Free energy of the Ising antiferromagnet in a field on the triangular lattice

The infinite triangular lattice has a site at each integer (x,y). Bonds join sites that differ by (1,0), (0,1) or (1,−1). Each site has a spin + or −, and δᵢⱼ is 1 for equal spins and 0 otherwise, while uᵢ is 1 for + and 0 for −. The Boltzmann weight has a factor (4/5)^δᵢⱼ for each bond and (3/2)^uᵢ for each site. Up to a shift of the energy's zero, that is H = −ΣJσᵢσⱼ − hΣσᵢ with βJ = −0.112 and βh = 0.203. Z sums these weights on a box of N sites with free boundaries. Bound p = lim (ln Z)/N, which is −βf per site.

Bounds are rounded outwards (lower ones down, upper ones up). Gaps and percentages come from the printed numbers, unless stated otherwise.

Give the states +, − independent probabilities (5/9, 4/9) on every site. By Gibbs–Bogoliubov, p is at least any state's entropy plus its mean log weight, here 0.68696 + (41/27) ln(4/5) + (5/9) ln(3/2), so p ≥ 0.5733.

Order the sites by y, then x, and write the weight as a product of one factor W per site, which depends on that site and on a few earlier ones, its shield. Summing over the last site turns its W into a number R(shield), and so on backwards, so each site multiplies Z by between min R and max R. Moving a positive factor from some sites in one W to their translates in another leaves p unchanged, and can make R more even. Site 0 is the origin, and its shield is the first k of 1, 2, … = (−1,0), (1,−1), (0,−1), (2,−1), (3,−1), (−2,0), (4,−1), (−3,0), (5,−1), (−4,0), (6,−1), (−5,0).

With nothing moved, only the sites that interact with site 0 matter.
W = (4/5)^(δ₀₁ + δ₀₂ + δ₀₃) · (3/2)^u₀, so R(+++) = 96/125 + 1 = 221/125, R(++−) = R(+−+) = R(−++) = 24/25 + 4/5 = 44/25, R(+−−) = R(−+−) = R(−−+) = 6/5 + 16/25 = 46/25, R(−−−) = 3/2 + 64/125 = 503/250.
Hence 44/25 ≤ e^p ≤ 503/250, and 0.565 ≤ p ≤ 0.700.

At k = 3, move factors from 1,3 to 0,2; 2,3 to 0,1; 1 to 0; 2 to 0 and 3 to 0.
W = (4/5)^(δ₀₁ + δ₀₂ + δ₀₃) · (3/2)^u₀ · (45/44)^(δ₀₁ + δ₀₂ − δ₁₃ − δ₂₃) · (32/33)^(2u₀ − u₁ − u₂) · (29/30)^(u₀ − u₃), so R(+++) = 0.768 + 1.052 = 1.820, R(++−) = 0.97066 + 0.85078 ≈ 1.821, R(+−+) = R(−++) = 0.931 + 0.853 = 1.784, R(+−−) = R(−+−) = 1.125 + 0.660 = 1.785, R(−−+) = 1.128 + 0.693 = 1.821, R(−−−) = 1.304 + 0.512 = 1.816.
Hence, rounding outwards, 1.784 ≤ e^p ≤ 1.822, and 0.578 ≤ p ≤ 0.600.

Next, arbitrary moved factors are optimized for each side separately, the lower one by a local search. The upper bound is then the Markov entropy decomposition, which replaces the entropy per site by that of a site given its shield. Gaps are relative to Δ = p − 0.5612, the gain over uniformly random states, which is 0.0281 at the midpoint of the best bounds.
k | shield states | p ≥ | p ≤ | gap/Δ | time
3 | 8 | 0.581 | 0.599 | 64% | 0.1 s
4 | 16 | 0.5883 | 0.5903 | 7.1% | 0.1 s
5 | 32 | 0.5883 | 0.5901 | 6.4% | 0.1 s
6 | 64 | 0.58918 | 0.58936 | 0.64% | 0.2 s
8 | 256 | 0.589263 | 0.589277 | 0.050% | 0.3 s
10 | 1,024 | 0.58926950 | 0.58927035 | 0.0030% | 0.9 s
12 | 4,096 | 0.589269901 | 0.589269937 | 0.00013% | 18 s

Adding (−2,0) at k = 6 divides the gap by 10, while adding (3,−1) at k = 5 removes 10% of it. The Bethe approximation, 0.5915, lies 7.9% of Δ above the best upper bound. At k = 8, the upper bound is 0.700 with nothing moved, 0.6267 with one-site factors, 0.589467 with pairs, 0.589289 with triples and 0.589277 with four-site factors, as with all factors. Leaving one site that doesn't interact with site 0 out of the k = 8 shield raises the unrounded upper bound by these shares of Δ: (2,−1) 28%, (3,−1) 2.4%, (−2,0) 2.4%, (4,−1) 0.21%, (−3,0) 0.26%.

The local distribution that attains the k = 12 upper bound has, uncertified, ⟨δᵢⱼ⟩ = 0.463 and ⟨uᵢ⟩ = 0.558, against 0.506 and 0.556 in the product state. With the weight (3/2)^(uᵢ) changed to w^(uᵢ), w = 250/167 gives p ≤ 0.588154634 and w = 1503/1000 gives p ≤ 0.590385813. As p is convex in ln w, with slope ⟨uᵢ⟩, chords to p ≥ 0.589269901 prove 0.55819 ≤ ⟨uᵢ⟩ ≤ 0.55852, averaged over sites.